Two electrons in a plane and a fixed charge of −1 in a cavity of radius 0.8, odd under reflection: a lower bound from the local energy, built term by term

Electrons 1 and 2 move in the xy plane around a fixed centre of charge −1. Their distances from it are a and b, and from each other u, and ∇ acts on the coordinates of both. A hard wall confines them to a ≤ 0.8 and b ≤ 0.8. E is the lowest level with orbital angular momentum 0 whose spatial wave function is odd under y → −y. In atomic units
  H = −∇²/2 + V, with V = 1/a + 1/b + 1/u.
A large variational calculation gives E ≈ 29.8018 (computed). The task is to prove a lower bound without a basis set.

Use Hylleraas's coordinates s = a + b, t = a − b and u. Let p = ab, and let c = (a² + b² − u²)/(2ab) be the cosine of the angle at the centre. So V = 1/u + s/p, and the configurations are |t| ≤ u ≤ s, with a ≤ 0.8 and b ≤ 0.8. The Cartesian coordinates x₁, y₁, x₂, y₂ are measured from the centre. The lowest state is unique and has no nodes beyond those that its symmetry forces, so it is χ times a function of s, t and u that is even in t, where χ = x₁y₂ − y₁x₂. As ∇²χ = 0, ∇²(χf) = χΔf, where Δf = ∇²f + 2∇χ·∇f/χ. Then
  |∇s|² = 2, |∇t|² = 2, |∇u|² = 2, ∇s·∇t = 0, ∇s·∇u = s(1 − c)/u, ∇t·∇u = t(1 + c)/u, Δs = 3s/p, Δt = −3t/p, Δu = 6/u.

The local energy of φ = χ exp(−S) is
  W = Hφ/φ = V + ΔS/2 − |∇S|²/2.
For any state ψ of this form, integration by parts gives ⟨ψ|H − W|ψ⟩ = ∫|∇ψ − ψ∇φ/φ|²/2 ≥ 0, so E ≥ inf W (Barta's inequality). Here S must be finite inside the region. It may have cusps, but no kink across a surface, which would add a delta function to W. W is concave in the coefficients of S, so optimizing them is a convex problem with one constraint for each configuration, and only a few constraints are active. Adding a multiple of f to S changes W at the rate Δf/2 − ∇S·∇f. It can raise the best bound by at most its coefficient times the sum of these rates, weighted by the active constraints' Lagrange multipliers. Limits are for ε → 0⁺. Where W diverges, the constraint is that its leading coefficient is not negative, and the rates are those of that coefficient. The rates use the printed coefficients. Multipliers and optimized values are only computed. The multipliers add up to 1, apart from those where W diverges, and negligible ones are left out. “Proved” means that W ≥ the bound, with its denominators cleared, was verified rigorously for all configurations by Bernstein subdivision. Proved bounds are rounded down, and the gaps and their percentages come from the bounds and E as printed.

Start with S = αs + βu + γ(ln(0.64 − a²) + ln(0.64 − b²)), for which
  W = (3β + 1)/u − β² + (3α + 2)s/(2p) − 4γ/(0.64 − a²) − 2γa²/(0.64 − a²)² − 4γ/(0.64 − b²) − 2γb²/(0.64 − b²)² − (α − γa/(0.64 − a²) − γb/(0.64 − b²))² − (γb/(0.64 − b²) − γa/(0.64 − a²))² − βs(1 − c)(α − γa/(0.64 − a²) − γb/(0.64 − b²))/u − βt(1 + c)(γb/(0.64 − b²) − γa/(0.64 − a²))/u.
With γ = −1, β = −0.2 and α = 1, E ≥ 25.6 is proved, which leaves a gap of 4.2 to the computed E.
At the optimum, the active constraints are:
  (1) s = 0.94, t = 0, u = 0.68 (93° apart as seen from the centre): multiplier 1
  (2) s = 1.6 − ε, t = 0, u = 1 (both at the wall, 77° apart as seen from the centre): ε²W → −4γ² − 4γ, multiplier 2.5
Constraint (1) lies on t = 0, where
  W = −β²(s² − u²)/s² + 2(3α + 2)/s + (3β + 1)/u − 800γ/(64 − 25s²) − 10000γs²/(64 − 25s²)² − (α + βu/s − 100γs/(64 − 25s²))².

Each new term comes from a scan of simple ones, with constants sized from the variational wave function. Every candidate in turn is added, with all the coefficients roughly optimized, and one is picked by how much of the gap it closes, with a penalty for a long Δf. The other candidates shown are sampled afterwards, favouring those that gain, but leaving out any that beat it or nearly tie. Pairs of the candidates shown are tried too, though some may be skipped. A pair is kept only if it looks clearly better than those tried that include the term picked and have no tiny coefficient. The search also tries dropping a term that it added earlier, or changing any constant in it. These tries are reported only when they are adopted.

Round 1. About 100 candidates are tried for a term δf, including these:
  f = s²t², Δf = 4s² + 4t².
  f = a² + b², Δf = 16.
  f = st², Δf = 4s − 3st²/p.
  f = ln(0.2 + u²), Δf = 16/(0.2 + u²) − 8u²/(0.2 + u²)².
With all the coefficients optimized again:
  f | rates at (1), (2) | weighted sum | best δ | bound
  s²t² | 1.8, 0 | 1.8 | 1.0 | 27.3
  a² + b² | 2.2, 0 | 2.2 | 1.8 | 29.3
  st² | 1.9, 0 | 1.9 | 1.1 | 27.6
  ln(0.2 + u²) | −0.95, 0 | −0.95 | −0.094 | 25.8
Keep a² + b², so that S = αs + βu + γ(ln(0.64 − a²) + ln(0.64 − b²)) + δ(a² + b²).
With δ = 1.82, γ = −1, β = −0.16 and α = −0.64, E ≥ 29.32 is proved, which leaves a gap of 0.48.
At the optimum, the active constraints are:
  (1) s = 1.067, t = 0, u = 0.647 (75° apart as seen from the centre): multiplier 0.82
  (2) s = 0.62, t = 0.39, u = 0.62 (in line on opposite sides of the centre): multiplier 0.18
  (3) s = 1.6 − ε, t = 0, u = 1 (both at the wall, 77° apart as seen from the centre): ε²W → −4γ² − 4γ, multiplier 1.8

Round 2. About 100 candidates are tried for a term ηf, including these:
  f = st².
  f = ln(3 + s² + t²), Δf = 24(4 + s² + t²)/(3 + s² + t²)².
  f = ln(5 + s + u), Δf = 6/(u(5 + s + u)) + 3s/(p(5 + s + u)) − 4/(5 + s + u)² − 2s(1 − c)/(u(5 + s + u)²).
  f = ln(2 + s + u), Δf = 6/(u(2 + s + u)) + 3s/(p(2 + s + u)) − 4/(2 + s + u)² − 2s(1 − c)/(u(2 + s + u)²).
  f = a⁴ + b⁴, Δf = 24a² + 24b².
With all the coefficients optimized again:
  f | rates at (1), (2), (3) | weighted sum | best η | bound
  st² | 2.1, −3.5, 0 | 1.1 | 0.095 | 29.39
  ln(3 + s² + t²) | −0.74, 2.3, 0 | −0.19 | −0.36 | 29.38
  ln(5 + s + u) | −0.53, 2.1, 0 | −0.057 | −0.65 | 29.36
  ln(2 + s + u) | −1.06, 3.80, 0 | −0.19 | −0.12 | 29.35
  a⁴ + b⁴ | 1.7, 1.3, 0 | 1.6 | 0.15 | 29.51
Keep a⁴ + b⁴, so that S = αs + βu + γ(ln(0.64 − a²) + ln(0.64 − b²)) + δ(a² + b²) + η(a⁴ + b⁴).
With η = 0.15, δ = 1.72, γ = −1, β = −0.14 and α = −0.597, E ≥ 29.5 is proved, which leaves a gap of 0.30.
At the optimum, the active constraints are:
  (1) s = 0.67, t = 0.09, u = 0.67 (in line on opposite sides of the centre): multiplier 0.59
  (2) s = 1.24, t = 0, u = 0.62 (60° apart as seen from the centre): multiplier 0.41
  (3) s = 1.6 − ε, t = 0, u = 1 (both at the wall, 77° apart as seen from the centre): ε²W → −4γ² − 4γ, multiplier 1

Round 3. About 90 candidates are tried for a term ζf, including these:
  f = u³, Δf = 30u.
  f = st²/(s² + t²), Δf = 4s(s⁴ − 13s²t² + 6t⁴)/((s² + t²)²(s² − t²)).
  f = u/(0.3 + s)², Δf = 6/(u(0.3 + s)²) − 4s(1 − c)/(u(0.3 + s)³) − 6su/(p(0.3 + s)³) + 12u/(0.3 + s)⁴.
  f = ln(3 + s² + t²).
  f = u/(1 + s)², Δf = 6/(u(1 + s)²) − 4s(1 − c)/(u(1 + s)³) − 6su/(p(1 + s)³) + 12u/(1 + s)⁴.
  f = s²t².
  f = s², Δf = 4 + 6s²/p.
With all the coefficients optimized again:
  f | rates at (1), (2), (3) | weighted sum | best ζ | bound
  u³ | 5.4, 2.1, 0 | 4.0 | 0.019 | 29.569
  st²/(s² + t²) | 2.1, 1.6, 0 | 1.9 | 0.036 | 29.540
  u/(0.3 + s)² | −7.1, 2.3, 0 | −3.2 | −0.018 | 29.561
  ln(3 + s² + t²) | 3.1, −3.8, 0 | 0.27 | 0.45 | 29.583
  u/(1 + s)² | −1.6, 0.58, 0 | −0.71 | −0.26 | 29.641
  s²t² | 0.81, 3.1, 0 | 1.7 | 0.059 | 29.585
  s² | 9.6, −18, 0 | −1.7 | −0.050 | 29.567
Keep u/(1 + s)², so that S = αs + βu + γ(ln(0.64 − a²) + ln(0.64 − b²)) + δ(a² + b²) + η(a⁴ + b⁴) + ζu/(1 + s)².
With ζ = −0.26, η = 0.2, δ = 1.69, γ = −1, β = −0.07 and α = −0.642, E ≥ 29.636 is proved, which leaves a gap of 0.17.
At the optimum, the active constraints are:
  (1) s = 0.65, t = 0, u = 0.53 (109° apart as seen from the centre): multiplier 0.47
  (2) s = 1.24, t = 0, u = 0.8 (80° apart as seen from the centre): multiplier 0.38
  (3) s = 0.841, t = 0.266, u = 0.681 (104° apart as seen from the centre): multiplier 0.15
  (4) s = 1.6 − ε, t = 0, u = 1 (both at the wall, 77° apart as seen from the centre): ε²W → −4γ² − 4γ, multiplier 1
  (5) s = ε + ε², t = 0, u = ε² (both at the centre, in the same direction from the centre): ε²W → 3β + 3ζ + 1, multiplier 0.09

Round 4. About 80 candidates are tried for a term κf, including these:
  f = u²/(3 + s)³, Δf = 16/(3 + s)³ − 12s(1 − c)/(3 + s)⁴ − 9su²/(p(3 + s)⁴) + 24u²/(3 + s)⁵.
  f = u²/(3 + s)², Δf = 16/(3 + s)² − 8s(1 − c)/(3 + s)³ − 6su²/(p(3 + s)³) + 12u²/(3 + s)⁴.
  f = s³, Δf = 12s + 9s³/p.
  f = u²/(3 + s), Δf = 16/(3 + s) − 4s(1 − c)/(3 + s)² − 3su²/(p(3 + s)²) + 4u²/(3 + s)³.
  f = su², Δf = 4s(5 − c) + 3su²/p.
With all the coefficients optimized again:
  f | rates at (1), (2), (3), (4), (5) | weighted sum | best κ | bound
  u²/(3 + s)³ | 0.057, −0.032, −0.011, 0, 0 | 0.013 | 0.98 | 29.649
  u²/(3 + s)² | 0.27, −0.19, −0.0038, 0, 0 | 0.054 | 0.43 | 29.659
  s³ | 11, −30, 9.2, 0, 0 | −4.9 | −0.0049 | 29.652
  u²/(3 + s) | 1.2, −1.0, 0.16, 0, 0 | 0.21 | 0.15 | 29.668
  su² | 6.86, −9.42, 4.10, 0, 0 | 0.26 | no gain (meaning under about 1% of what is left to gain)
Keep u²/(3 + s), so that S = αs + βu + γ(ln(0.64 − a²) + ln(0.64 − b²)) + δ(a² + b²) + η(a⁴ + b⁴) + ζu/(1 + s)² + κu²/(3 + s).
With κ = 0.15, ζ = −0.17, η = 0.2, δ = 1.68, γ = −1, β = −0.16 and α = −0.604, E ≥ 29.661 is proved, which leaves a gap of 0.14.
At the optimum, the active constraints are:
  (1) s = 0.64, t = 0, u = 0.51 (106° apart as seen from the centre): multiplier 0.55
  (2) s = 1.246, t = 0, u = 0.676 (66° apart as seen from the centre): multiplier 0.29
  (3) s = 1.18, t = 0, u = 1.18 (in line on opposite sides of the centre): multiplier 0.16
  (4) s = 1.6 − ε, t = 0, u = 1 (both at the wall, 77° apart as seen from the centre): ε²W → −4γ² − 4γ, multiplier 1
  (5) s = ε + ε², t = 0, u = ε² (both at the centre, in the same direction from the centre): ε²W → 3β + 3ζ + 1, multiplier 0.062
Constraint (3) lies on s = u, t = 0, where
  W = (6α + 3β + 5)/u + 8δ + 6ηu² + 3ζ/(u(1 + u)²) − 16ζ/(1 + u)³ + 6ζu/(1 + u)⁴ + 8κ/(3 + u) − 10κu/(3 + u)² + 2κu²/(3 + u)³ − 800γ/(64 − 25u²) − 10000γu²/(64 − 25u²)² − (α + β + δu + 0.5ηu³ + ζ/(1 + u)² − 2ζu/(1 + u)³ + 2κu/(3 + u) − κu²/(3 + u)² − 100γu/(64 − 25u²))².

Round 5. About 80 candidates are tried for a term νf, including these:
  f = u²/(3 + s)³.
  f = s²t².
  f = ln(0.3 + s²), Δf = 4/(0.3 + s²) + 6s²/(p(0.3 + s²)) − 8s²/(0.3 + s²)².
  f = su².
  f = u²/(1 + s)², Δf = 16/(1 + s)² − 8s(1 − c)/(1 + s)³ − 6su²/(p(1 + s)³) + 12u²/(1 + s)⁴.
  f = t²u, Δf = 2t²(5 + 2c)/u + 4u − 6t²u/p.
  f = t⁴/s³, Δf = 24t²/s³ + 24t⁴/s⁵ − 21t⁴/(s³p).
With all the coefficients optimized again:
  f | rates at (1), (2), (3), (4), (5) | weighted sum | best ν | bound
  u²/(3 + s)³ | 0.065, 0.0078, −0.20, 0, 0 | 0.0060 | 0.36 | 29.669
  s²t² | 0.82, 3.1, 2.8, 0, 0 | 1.8 | 0.030 | 29.692
  ln(0.3 + s²) | 11, −12, −9.0, 0, 0 | 1.1 | 0.033 | 29.686
  su² | 6.8, −4.0, −25, 0, 0 | −1.4 | −0.0021 | 29.670
  u²/(1 + s)² | 0.82, 0.25, −2.7, 0, 0 | 0.092 | no gain
  t²u | 1.0, 1.4, 2.4, 0, 0 | 1.3 | 0.0085 | 29.676
  t⁴/s³ | 0, 0, 0, 0, 0 | 0 | no gain
Keep s²t², so that S = αs + βu + γ(ln(0.64 − a²) + ln(0.64 − b²)) + δ(a² + b²) + η(a⁴ + b⁴) + ζu/(1 + s)² + κu²/(3 + s) + νs²t².
With ν = 0.03, κ = 0.15, ζ = −0.15, η = 0.18, δ = 1.69, γ = −1, β = −0.182 and α = −0.592, E ≥ 29.687 is proved, which leaves a gap of 0.11.
At the optimum, the active constraints are:
  (1) s = 0.69, t = 0, u = 0.5 (93° apart as seen from the centre): multiplier 0.35
  (2) s = 0.91, t = 0.34, u = 0.91 (in line on opposite sides of the centre): multiplier 0.26
  (3) s = 1.23, t = 0, u = 0.53 (51° apart as seen from the centre): multiplier 0.22
  (4) s = 0.905, t = 0.304, u = 0.781 (115° apart as seen from the centre): multiplier 0.17
  (5) s = 1.6 − ε, t = 0, u = 1 (both at the wall, 77° apart as seen from the centre): ε²W → −4γ² − 4γ, multiplier 1
  (6) s = ε + ε², t = 0, u = ε² (both at the centre, in the same direction from the centre): ε²W → 3β + 3ζ + 1, multiplier 0.11

Round 6. About 70 candidates are tried for a term τf, including these:
  f = u³.
  f = t²u.
  f = st².
  f = 1/(0.5 + s + u), Δf = −6/(u(0.5 + s + u)²) − 3s/(p(0.5 + s + u)²) + 8/(0.5 + s + u)³ + 4s(1 − c)/(u(0.5 + s + u)³).
  f = u²/(1 + s²), Δf = 16/(1 + s²) − 8s²(1 − c)/(1 + s²)² − 4u²/(1 + s²)² − 6s²u²/(p(1 + s²)²) + 16s²u²/(1 + s²)³.
  f = t⁴/s³.
  f = t²/(3 + s), Δf = 4/(3 + s) − 6t²/(p(3 + s)) − 3st²/(p(3 + s)²) + 4t²/(3 + s)³.
With all the coefficients optimized again:
  f | rates at (1), (2), (3), (4), (5), (6) | weighted sum | best τ | bound
  u³ | 5.7, −5.9, 3.6, −0.11, 0, 0 | 1.2 | 0.0097 | 29.698
  t²u | 1, −3.8, 1.1, −1.9, 0, 0 | −0.72 | −0.053 | 29.712
  st² | 1.4, −3.3, 2.5, −2.0, 0, 0 | −0.16 | −0.059 | 29.697
  1/(0.5 + s + u) | −1.6, 1.5, 1.9, 1.2, 0, −12 | −0.87 | −0.016 | 29.699
  u²/(1 + s²) | 2.1, −5.0, 1.6, −2.3, 0, 0 | −0.60 | −0.042 | 29.702
  t⁴/s³ | 0, 0.40, 0, 0.60, 0, 0 | 0.21 | 0.011 | 29.694
  t²/(3 + s) | 0.54, −0.91, 0.47, −0.57, 0, 0 | −0.041 | no gain
Some of their pairs, including the one that looked best, as τf + ξg:
  f | g | best τ, ξ | bound
  st² | t²/(3 + s) | −0.43, 0.67 | 29.730
  u³ | u²/(1 + s²) | −0.018, −0.092 | 29.704
  st² | 1/(0.5 + s + u) | −0.033, −0.016 | 29.700
  t²u | t²/(3 + s) | −0.058, 0.060 | 29.715
Keep st² and t²/(3 + s), so that S = αs + βu + γ(ln(0.64 − a²) + ln(0.64 − b²)) + δ(a² + b²) + η(a⁴ + b⁴) + ζu/(1 + s)² + κu²/(3 + s) + νs²t² + τst² + ξt²/(3 + s).
With ξ = 0.7, τ = −0.44, ν = 0.3, κ = 0.16, ζ = −0.14, η = 0.18, δ = 1.698, γ = −0.9997, β = −0.189 and α = −0.5949, E ≥ 29.727 is proved, which leaves a gap of 0.075.

In all, S = −0.5949s − 0.189u − 0.9997(ln(0.64 − a²) + ln(0.64 − b²)) + 1.698(a² + b²) + 0.18(a⁴ + b⁴) − 0.14u/(1 + s)² + 0.16u²/(3 + s) + 0.3s²t² − 0.44st² + 0.7t²/(3 + s)
gives E ≥ 29.727. The gap is 1.8% of the first one. Optimized, all the terms give 29.730, and leaving out one that was added earlier would give:
  without a² + b²: 29.05
  without a⁴ + b⁴: 29.648
  without u/(1 + s)²: 29.677
  without u²/(3 + s): 29.687
  without s²t²: 29.687
  without st²: 29.692